Two electrons in a prolate quantum dot

Two electrons in a trap with frequencies 2.5, 2.5 and 1 have the relative Hamiltonian H = p² + ¼[6.25(x² + y²) + z²] + λ/r on ℝ³, in oscillator units, with λ = 9. E₁ ≤ E₂ ≤ … are its singlet levels that are even in z, with angular momentum 0 about that axis.

Bounds, including ρ, are rounded outwards (lower ones down, upper ones up). Gaps come from the printed numbers.

At λ = 0, the levels (i + ½) + 2.5(j + 1), with i even and j = 0, 2, …, begin with 3 at (0, 0), 5 at (2, 0), 7 at (4, 0), 8 at (0, 2), 9 at (6, 0), 10 at (2, 2), 11 at (8, 0) and 12 at (4, 2). The tangent 9/r ≥ 13.5/2.64 − 4.5r²/2.64³ takes 0.97827 off each squared trap frequency, leaving modes 0.1474 and 2.2960. So E₁ ≥ 7.483 from 5.1136 + 0.5 × 0.1474 + 1 × 2.2960 and E₂ ≥ 7.778 from 5.1136 + 2.5 × 0.1474 + 1 × 2.2960.

Trial functions are rᵏ Y(l, m = 0) exp(−0.4r²), with θ the angle from the z axis and |l| ≤ k ≤ D. H sends rᵏ to [l(l + 1) − k(k + 1)]rᵏ⁻² + λrᵏ⁻¹ + (1.6k + 2.4)rᵏ + (0.9225 − 1.3125 cos²θ)rᵏ⁺², and between l = 0, 2 and 4, cos²θ has diagonal 1/3, 11/21, 39/77 and couplings √(4/45) and √(16/245).

Levels rise with λ, and if Eₙ₊₁ ≥ ρ, a state with mean η < ρ and variance σ² proves Eₙ ≥ η − σ²/(ρ − η). So start from E₈ ≥ 12, and raise λ while the Ritz value of E₇ (D = 28) stays under that.
λ | Ritz values just below η | η − σ²/(ρ − η) | from here on
2.25 | 8.08, 9.59, 10.00, 11.13 | 11.8795 − (1.6×10⁻⁶)/(12 − 11.8795) | E₇ ≥ 11.879
3.5 | 7.13, 8.67, 10.24, 10.61 | 11.7447 − (1.7×10⁻⁷)/(11.879 − 11.7447) | E₆ ≥ 11.744
5.75 | 6.92, 8.38, 9.75, 11.20 | 11.6767 − (6.4×10⁻⁸)/(11.744 − 11.6767) | E₅ ≥ 11.676
6.75 | 7.37, 8.88, 10.23 | 11.6078 − (1.9×10⁻⁷)/(11.676 − 11.6078) | E₄ ≥ 11.607

At λ = 9, take ρ = 11.607. On the lowest three Ritz vectors, each negative eigenvalue μ of H − ρ against (H − ρ)² gives one of Lehmann's lower bounds ρ + 1/μ, from E₃ down. E₁'s gap is relative to its Coulomb shift 5.28.
D | functions | E₃ | E₂ | E₁ | σ² for E₁ | gap | time
4 | 9 | [9.18, 12.95] | [7.41, 10.91] | ≤ 8.561 | 1.1 | – | 9 ms
6 | 16 | [9.80, 12.03] | [8.23, 10.26] | ≤ 8.348 | 0.39 | – | 10 ms
8 | 25 | [9.94, 11.59] | [8.28, 9.99] | [−55.77, 8.30] | 0.10 | 1213% | 20 ms
12 | 49 | [10.48, 11.31] | [9.806, 9.877] | [8.2838, 8.2850] | 0.0028 | 0.023% | 30 ms
16 | 81 | [11.245, 11.285] | [9.87197, 9.87278] | [8.284764, 8.284777] | 3.8×10⁻⁵ | 0.00025% | 50 ms
24 | 169 | [11.283588, 11.283602] | [9.87270531, 9.87270544] | [8.284774611, 8.284774613] | 2.8×10⁻⁹ | 3.8×10⁻⁸% | 0.13 s
Neither 5 nor 7.778 could have served as Temple's ρ for E₁. E₁'s trial state has weights 0.2953, 0.5068, 0.1628, 0.0303, 0.0042, 0.0005 in l = 0, 2, 4, 6, 8, 10, and under 0.0001 in each other l.